Making a bootstrap see the offset charge of a loop of three Josephson junctions

Superconducting islands 1 and 2 and the ground, 0, are joined by the junctions 1–0 (area 0.75), 1–2 (flux phase π) and 2–0 (area 0.5). A junction of the default area, 1, has capacitance C and Josephson energy 2, in units of e²/2C. A further capacitance 2C joins 1–0. H = 4(n − g)ᵀc⁻¹(n − g) + V, where c is the capacitance matrix in units of C, nⱼ = −i ∂/∂φⱼ counts Cooper pairs, with no cut-off, the offset charges are g = (0.5, 0.25), and
  V = −1.5 cos φ₁ − cos φ₂ + 2 cos(φ₁ − φ₂).
Bound the ground energy E₀.

Bounds, including those on the charging energy, ε and the shift, are rounded outwards (lower ones down, upper ones up). Gaps and percentages come from the printed numbers.

Here c = [3.75, −1; −1, 1.5], so the charging energy at g = 0 is (48n₁² + 64n₁n₂ + 120n₂²)/37. With the offsets it is (96n₁² + 128n₁n₂ + 240n₂² − 128n₁ − 184n₂ + 55)/74. With uⱼ = exp(iφⱼ), n − g has the same commutators as n, so squares alone can't prove more than the ground energy at g = 0. But charges are integers, which makes each of these products P nonnegative:
  n₁(n₁ − 1), n₂(n₂ − 1), (n₁ + n₂)(n₁ + n₂ − 1), (n₁ − n₂)(n₁ − n₂ − 1)

Subtracting
  0.7n₂(n₂ − 1) + 0.3(n₁ + n₂)(n₁ + n₂ − 1)
leaves the charging energy (369n₁² + 418n₁n₂ + 830n₂² − 529n₁ − 550n₂ + 275)/370, which is at least 0.1713 for all real n. Its offset can only raise the energy, so E₀ ≥ 0.1713 + min ε, where ε is the local energy of any exp F under (369n₁² + 418n₁n₂ + 830n₂²)/370 + V. Take
  F = 0.6 cos φ₁ + 0.2 cos φ₂ − 0.5 cos(φ₁ − φ₂)
  ∂₁F = −0.6 sin φ₁ + 0.5 sin(φ₁ − φ₂)
  ∂₂F = −0.2 sin φ₂ − 0.5 sin(φ₁ − φ₂)
  ε = (−36129 − 54300 cos φ₁ − 31200 cos φ₂ + 13284 cos 2φ₁ + 5016 cos(φ₁ + φ₂) + 64884 cos(φ₁ − φ₂) + 3320 cos 2φ₂ − 9600 cos(2φ₁ − φ₂) − 12420 cos(φ₁ − 2φ₂) + 19525 cos(2φ₁ − 2φ₂))/74000
A sum of squares proves ε ≥ −1.39, so E₀ ≥ −1.2187. With more harmonics,
  F = 0.73 cos φ₁ + 0.22 cos φ₂ − 0.03 cos 2φ₁ − 0.63 cos(φ₁ − φ₂) + 0.01 cos(φ₁ − 2φ₂) − 0.03 cos(2φ₁ − 2φ₂)
  ε = (−5512163 − 3651120 cos φ₁ − 2099668 cos φ₂ + 1080801 cos 2φ₁ + 550348 cos(φ₁ + φ₂) + 3633812 cos(φ₁ − φ₂) + 397354 cos 2φ₂ − 323244 cos 3φ₁ − 55176 cos(2φ₁ + φ₂) − 1252560 cos(2φ₁ − φ₂) − 588 cos(φ₁ + 2φ₂) − 1010652 cos(φ₁ − 2φ₂) + 13284 cos 4φ₁ + 120960 cos(3φ₁ − φ₂) + 1218235 cos(2φ₁ − 2φ₂) + 63844 cos(φ₁ − 3φ₂) − 139572 cos(3φ₁ − 2φ₂) − 340596 cos(2φ₁ − 3φ₂) + 11520 cos(4φ₁ − 2φ₂) + 590436 cos(3φ₁ − 3φ₂) + 2853 cos(2φ₁ − 4φ₂) − 16824 cos(3φ₁ − 4φ₂) + 28116 cos(4φ₁ − 4φ₂))/7400000
Now ε ≥ −1.26, so E₀ ≥ −1.0887. On the charge states (−1, 1), (0, 0), (0, 1), (1, 0), (2, 0),
  H = [207/74, 1, −0.75, 0, 0; 1, 55/74, −0.5, −0.75, 0; −0.75, −0.5, 1.5, 1, 0; 0, −0.75, 1, 23/74, −0.75; 0, 0, 0, −0.75, 183/74],
and the vector (−0.25, 0.55, −0.41, 1, 0.24) gives E₀ ≤ −0.69.

Level L imposes ⟨O†O⟩ ≥ 0 on products of up to L of V's exponentials, or up to L − 1 and one charge, and ⟨O†PO⟩ ≥ 0 on products of up to L − 1. The duals are checked exactly. The gap is the distance to the best upper bound, relative to the shift E₀(g) − E₀(0) ≈ 0.146.

L | free moments | lower bound without P | with P | gap | seconds
1 | 20 | −1.26 | −1.21 | 2.6 | 0.02
2 | 98 | −0.9953 | −0.8533 | 0.15 | 0.2
3 | 248 | −0.9787 | −0.8322 | 0.0082 | 6

A trial state with all |nⱼ| ≤ 15 gives E₀ ≤ −0.8310. At g = 0, the last bound without P and a similar trial state put E₀(0) in [−0.9787, −0.9774], so the shift lies in [0.1452, 0.1477]. At level 2 the heaviest term with P is about 1.0 O†PO, with P = n₂(n₂ − 1) and O ≈ 1 + 0.2u₁⁻¹ + 0.2u₁u₂⁻¹ + 0.1u₁⁻¹u₂, rounded to tenths and without any smaller terms.

kept at level 2 (selected cases) | lower bound | part of the full gain
no P | −0.9953 | 0%
only ⟨P⟩ ≥ 0 | −0.9642 | 21.9%
only single islands' P | −0.8768 | 83.5%
only P = n₁(n₁ − 1) | −0.9539 | 29.2%
only P = n₂(n₂ − 1) | −0.8972 | 69.1%
only P = (n₁ + n₂)(n₁ + n₂ − 1) | −0.9666 | 20.2%
everything | −0.8533 | 100%

The last optimum without P has ⟨n⟩ = g, and its least ⟨P⟩ is ⟨n₂(n₂ − 1)⟩ = −0.087, which no integer charge allows.

As the first offset varies, with the products P shifted to follow it:

g₁ | E₀, from level 2 and a trial state
0 | [−0.878, −0.850]
0.2 | [−0.829, −0.808]
0.4 | [−0.830, −0.810]
0.6 | [−0.879, −0.853]
0.8 | [−0.898, −0.874]